Three-index conditions on a few orbitals: H₂SiOH⁺, (8e, 8o)

The model geometry is planar Cs, with these bond lengths in Å: Si–O 1.58; O–H1 0.97; Si–H2 1.47; Si–H3 1.47. Angles: H2–Si–O 113°, H3–Si–O 121°, H1–O–Si 134°. Dihedral: H2–Si–O–H1 180°. H is the Coulomb Hamiltonian of 8 electrons in the 8 natural orbitals of a ¹A′ CASSCF/cc-pVDZ solution, with 8 inner orbitals (7 a′, 1 a″) kept full. This finite model is defined by its integrals in double precision, and its lower bounds say nothing about the continuum.

Orbitals (Cs labels; main atomic weights; outer means beyond the valence shells):
1 (a′): σ(Si–O, Si–H); Si 3s 48%, H3 1s 19%, H2 1s 15%
2 (a′): σ(Si–O, Si–H2); O 2p 48%, Si 3p 27%
3 (a′): σ(Si–H); Si 3p 33%, H3 1s 32%, H2 1s 18%
4 (a″): O 2pπ
5 (a′): σ*(Si–O, Si–H); Si 3s 45%, H3 1s 25%
6 (a″): partly outer O p
7 (a′): σ*(Si–O, Si–H2); Si 3p 48%, H2 1s 22%, non-valence 21%
8 (a′): σ*(Si–H3); Si 3p 41%, H3 1s 21%, non-valence 24%

The determinant Φ with occupations |22220000⟩ lies at −365.2756 hartree. E is H's lowest singlet eigenvalue, in millihartree (mEh) from there, and −E will be called the correlation energy. On which orbitals must T1 and T2′ be imposed to mend the DQG lower bound?

Energy bounds are rounded outwards (lower ones down, upper ones up). The gaps and percentages that follow come from the printed numbers.

⟨H⟩ is linear in the one- and two-electron density matrices (the moments), so its minimum under conditions that every state obeys is a lower bound, here certified in interval arithmetic. The minimizing moments are called the optimum. With annihilators a, occupations n = a†a and their total N, ⟨B†B⟩ ≥ 0 for any linear combination B of monomials aa (D), a†a† (Q) or a†a (G). For aaa (T1) or a†aa (T2), the three-electron terms cancel in ⟨B†B + BB†⟩ ≥ 0. T2′ is ⟨B†B + CC†⟩ ≥ 0, where C is of type a†aa and B adds single annihilators to it. The moments are spin-invariant, and obey the sum rules ⟨X(N − 8)⟩ = ⟨XS_z⟩ = 0 for X = 1 or a†a.

Full CI (924 ¹A′ functions) gives a state Ψ with the leading weights |22220000⟩ 0.954, |22200200⟩ 0.0079, |22022000⟩ 0.0050, |12121001⟩ 0.0043, |21210110⟩ 0.0035, |21211100⟩ 0.0032 and occupations 1.985, 1.977, 1.973, 1.972, 0.034, 0.027, 0.019, 0.013. Ψ proves E ≤ −84.0815 and is numerically exact, so a lower bound's gap to that is its own slack. DQG gives E ≥ −89.22 in 0.2 s, a gap of 5.1385 mEh, or 6.1% of the correlation energy.

Restricted to k orbitals, T1 and T2′ are matrices with one row for each operator, or k(2k² − k + 1) spin-adapted rows. The DQG optimum, with (uncertified) occupations 1.982, 1.975, 1.972, 1.969, 0.036, 0.030, 0.020, 0.014, violates them by over 10⁻⁵ on 6 of the 28 pairs, 33 of the 56 triples and 62 of the 70 quadruples of orbitals. An eigenvalue is the least value of a condition's mean square over B with coefficients of norm 1. Each line below adds the conditions on one of the most violated sets to DQG, or on all sets of a size at once, as separate matrices.
orbitals | rows | lowest eigenvalue | E ≥ | DQG gap closed
{1,8} | 14 | −0.0013 | −89.21 | 0.2%
{4,6} | 14 | −0.00084 | −89.14 | 1.6%
{1,4,7} | 48 | −0.0025 | −89.18 | 0.8%
{1,3,6} | 48 | −0.0020 | −89.17 | 1.0%
{1,7,8} | 48 | −0.0020 | −89.18 | 0.8%
{1,4,5,6} | 116 | −0.0037 | −88.74 | 9.3%
{1,3,5,8} | 116 | −0.0030 | −88.36 | 17%
{1,3,4,7} | 116 | −0.0029 | −89.05 | 3.3%
{1,4,6,7} | 116 | −0.0028 | −88.91 | 6.0%
all pairs | 392 | – | −89.11 | 2.1%
all triples | 2688 | – | −88.50 | 14%
all quadruples | 8120 | – | −87.70 | 30%

Now grow the best of those quadruples, 1 [σ(Si–O, Si–H)], 3 [σ(Si–H)], 5 [σ*(Si–O, Si–H)] and 8 [σ*(Si–H3)], by adding each time the orbital that exposes the lowest eigenvalue. The DQG optimum violates T1 on the set. Take B₁ = a₈↑a₅↑a₃↑ and B₂ = a₈↑a₅↑a₁↑ (braces are anticommutators).
rounded mean of | Ψ | DQG
{B₁†, B₁} = n₃↑n₅↑n₈↑ + (1−n₃↑)(1−n₅↑)(1−n₈↑) = 1 − n₃↑ − n₅↑ − n₈↑ + n₃↑n₅↑ + n₃↑n₈↑ + n₅↑n₈↑ | 0.0024 | 0.0003
{B₂†, B₂} = n₁↑n₅↑n₈↑ + (1−n₁↑)(1−n₅↑)(1−n₈↑) | 0.0018 | 0.0002
{B₁†, B₂} = [n₅↑n₈↑ − (1−n₅↑)(1−n₈↑)]a†₃↑a₁↑ = −(1 − n₅↑ − n₈↑)a†₃↑a₁↑ | −0.0018 | −0.0010
In the last column the cross term's size exceeds the Cauchy–Schwarz limit √(0.0003×0.0002) = 0.0002. For B = B₁ + B₂, ⟨B†B + BB†⟩ = 0.0003 + 0.0002 − 2×0.0010 = −0.0015, against 0.0006 in Ψ.
The DQG optimum violates T2′ on the set. Take B₁ = a†₁↓a₅↑a₁↑ and B₂ = a†₈↓a₈↑a₅↑.
rounded mean of | Ψ | DQG
{B₁†, B₁} = n₁↑(1−n₁↓)n₅↑ + (1−n₁↑)n₁↓(1−n₅↑) = n₁↓ − n₁↑n₁↓ + n₁↑n₅↑ − n₁↓n₅↑ | 0.0039 | 0.0002
{B₂†, B₂} = n₅↑n₈↑(1−n₈↓) + (1−n₅↑)(1−n₈↑)n₈↓ | 0.0014 | 0.0000
{B₁†, B₂} = −[n₅↑ + (1−n₅↑)]a†₁↑a†₈↓a₈↑a₁↓ = −a†₁↑a†₈↓a₈↑a₁↓ | −0.0005 | −0.0012
In the last column B₂ has a mean square of about zero, which by Cauchy–Schwarz leaves no room for such a cross term. For B = B₁ + B₂, ⟨B†B + BB†⟩ = 0.0002 + 0.0000 − 2×0.0012 = −0.0022, against 0.0043 in Ψ. With 116 rows on {1,3,5,8} (0.4 s), E ≥ −88.36: 17% of the DQG gap is closed.

Adding orbital 2, 4, 6 or 7 would expose an eigenvalue of −0.0020, −0.0022, −0.0020 or −0.0021, so 4 [O 2pπ] is next. The previous optimum violates T2′ on the enlarged set. Take B₁ = a†₃↓a₄↑a₁↑, B₂ = a†₄↓a₃↑a₁↑ and B₃ = a†₁↓a₄↑a₃↑.
rounded mean of | Ψ | optimum
{B₁†, B₁} = n₁↑(1−n₃↓)n₄↑ + (1−n₁↑)n₃↓(1−n₄↑) = n₃↓ − n₁↑n₃↓ + n₁↑n₄↑ − n₃↓n₄↑ | 0.0104 | 0.0111
{B₂†, B₂} = n₁↑n₃↑(1−n₄↓) + (1−n₁↑)(1−n₃↑)n₄↓ | 0.0125 | 0.0091
{B₃†, B₃} = (1−n₁↓)n₃↑n₄↑ + n₁↓(1−n₃↑)(1−n₄↑) | 0.0044 | 0.0018
{B₁†, B₂} = −[n₁↑ + (1−n₁↑)]a†₄↑a†₄↓a₃↓a₃↑ = −a†₄↑a†₄↓a₃↓a₃↑ | −0.0005 | −0.0002
{B₁†, B₃} = −[n₄↑ + (1−n₄↑)]a†₁↑a†₁↓a₃↓a₃↑ = −a†₁↑a†₁↓a₃↓a₃↑ | −0.0042 | −0.0043
{B₂†, B₃} = [n₃↑ + (1−n₃↑)]a†₁↑a†₁↓a₄↓a₄↑ = a†₁↑a†₁↓a₄↓a₄↑ | 0.0011 | 0.0035
For B = B₁ − B₂ + 2B₃, the last column gives ⟨B†B + BB†⟩ = 0.0111 + 0.0091 + 4×0.0018 + 2×0.0002 − 4×0.0043 − 4×0.0035 = −0.0034, against 0.0203 in Ψ. With 230 rows on {1,3,4,5,8} (0.4 s), E ≥ −88.22: 19% of the DQG gap is closed.

Adding orbital 2, 6 or 7 would expose an eigenvalue of −0.0022, −0.0032 or −0.0019, so 6 [partly outer O p] is next. The previous optimum violates T1 on the enlarged set. For B = a₆↑a₄↑a₁↑, {B†, B} = n₁↑n₄↑n₆↑ + (1−n₁↑)(1−n₄↑)(1−n₆↑) = 1 − n₁↑ − n₄↑ − n₆↑ + n₁↑n₄↑ + n₁↑n₆↑ + n₄↑n₆↑ has the mean 0.0003 in Ψ, but −0.0009 in that optimum.
The previous optimum violates T2′ on the enlarged set. Take B₁ = a†₅↓a₆↑a₁↑ and B₂ = a†₆↓a₆↑a₄↑.
rounded mean of | Ψ | optimum
{B₁†, B₁} = n₁↑(1−n₅↓)n₆↑ + (1−n₁↑)n₅↓(1−n₆↑) = n₅↓ − n₁↑n₅↓ + n₁↑n₆↑ − n₅↓n₆↑ | 0.0145 | 0.0110
{B₂†, B₂} = n₄↑n₆↑(1−n₆↓) + (1−n₄↑)(1−n₆↑)n₆↓ | 0.0007 | 0.0001
{B₁†, B₂} = −[n₆↑ + (1−n₆↑)]a†₁↑a†₆↓a₅↓a₄↑ = −a†₁↑a†₆↓a₅↓a₄↑ | −0.0014 | −0.0035
In the last column the cross term's size exceeds the Cauchy–Schwarz limit √(0.0110×0.0001) = 0.0010. For B = B₁ + 3B₂, ⟨B†B + BB†⟩ = 0.0110 + 9×0.0001 − 6×0.0035 = −0.0091, against 0.0124 in Ψ. With 402 rows on {1,3,4,5,6,8} (0.7 s), E ≥ −87.53: 33% of the DQG gap is closed.

Adding orbital 2 or 7 would expose an eigenvalue of −0.0023 or −0.0022, so 2 [σ(Si–O, Si–H2)] is next. The previous optimum violates T1 on the enlarged set. Take B₁ = a₆↑a₄↑a₁↑ and B₂ = a₆↑a₄↑a₂↑.
rounded mean of | Ψ | optimum
{B₁†, B₁} = n₁↑n₄↑n₆↑ + (1−n₁↑)(1−n₄↑)(1−n₆↑) = 1 − n₁↑ − n₄↑ − n₆↑ + n₁↑n₄↑ + n₁↑n₆↑ + n₄↑n₆↑ | 0.0003 | 0.0001
{B₂†, B₂} = n₂↑n₄↑n₆↑ + (1−n₂↑)(1−n₄↑)(1−n₆↑) | 0.0003 | 0.0000
{B₁†, B₂} = [n₄↑n₆↑ − (1−n₄↑)(1−n₆↑)]a†₁↑a₂↑ = −(1 − n₄↑ − n₆↑)a†₁↑a₂↑ | −0.0002 | −0.0006
In the last column B₂ has a mean square of about zero, which by Cauchy–Schwarz leaves no room for such a cross term. For B = B₁ + B₂, ⟨B†B + BB†⟩ = 0.0001 + 0.0000 − 2×0.0006 = −0.0011, against 0.0002 in Ψ.
The previous optimum violates T2′ on the enlarged set. Take B₁ = a†₃↓a₂↑a₁↑, B₂ = a†₂↓a₃↑a₂↑ and B₃ = a†₁↓a₃↑a₂↑.
rounded mean of | Ψ | optimum
{B₁†, B₁} = n₁↑n₂↑(1−n₃↓) + (1−n₁↑)(1−n₂↑)n₃↓ = n₃↓ + n₁↑n₂↑ − n₁↑n₃↓ − n₂↑n₃↓ | 0.00884 | 0.00905
{B₂†, B₂} = n₂↑(1−n₂↓)n₃↑ + (1−n₂↑)n₂↓(1−n₃↑) | 0.00518 | 0.00451
{B₃†, B₃} = (1−n₁↓)n₂↑n₃↑ + n₁↓(1−n₂↑)(1−n₃↑) | 0.00323 | 0.00362
{B₁†, B₂} = [n₂↑ + (1−n₂↑)]a†₁↑a†₂↓a₃↓a₃↑ = a†₁↑a†₂↓a₃↓a₃↑ | −0.00126 | −0.00179
{B₁†, B₃} = [n₂↑ + (1−n₂↑)]a†₁↑a†₁↓a₃↓a₃↑ = a†₁↑a†₁↓a₃↓a₃↑ | 0.00424 | 0.00433
{B₂†, B₃} = −[n₂↑n₃↑ − (1−n₂↑)(1−n₃↑)]a†₁↓a₂↓ = (1 − n₂↑ − n₃↑)a†₁↓a₂↓ | 0.00083 | 0.00203
For B = B₁ + B₂ − 2B₃, the last column gives ⟨B†B + BB†⟩ = 0.00905 + 0.00451 + 4×0.00362 − 2×0.00179 − 4×0.00433 − 4×0.00203 = −0.00098, against 0.00414 in Ψ. With 644 rows on {1,2,3,4,5,6,8} (1.5 s), E ≥ −86.63: 50% of the DQG gap is closed.

Orbital 7 [σ*(Si–O, Si–H2)] comes last. With 968 rows on {1,2,3,4,5,6,7,8} (4.9 s), E ≥ −84.2734: 96% of the DQG gap is closed, and 0.1919 mEh (0.23% of the correlation energy) is left.

Leaving one orbital out loses part of the full gain, from DQG to T1 and T2′ on all orbitals:
orbital | occupation in Ψ | E ≥ | share of the full gain lost
1 [σ(Si–O, Si–H)] | 1.985 | −87.16 | 58%
2 [σ(Si–O, Si–H2)] | 1.977 | −86.59 | 47%
3 [σ(Si–H)] | 1.973 | −87.01 | 55%
4 [O 2pπ] | 1.972 | −85.827 | 31%
5 [σ*(Si–O, Si–H)] | 0.034 | −87.21 | 59%
6 [partly outer O p] | 0.027 | −85.811 | 31%
7 [σ*(Si–O, Si–H2)] | 0.019 | −86.63 | 48%
8 [σ*(Si–H3)] | 0.013 | −86.76 | 50%

So 7 of the 8 orbitals, with 67% of the rows, bring 52% of what all 8 gain.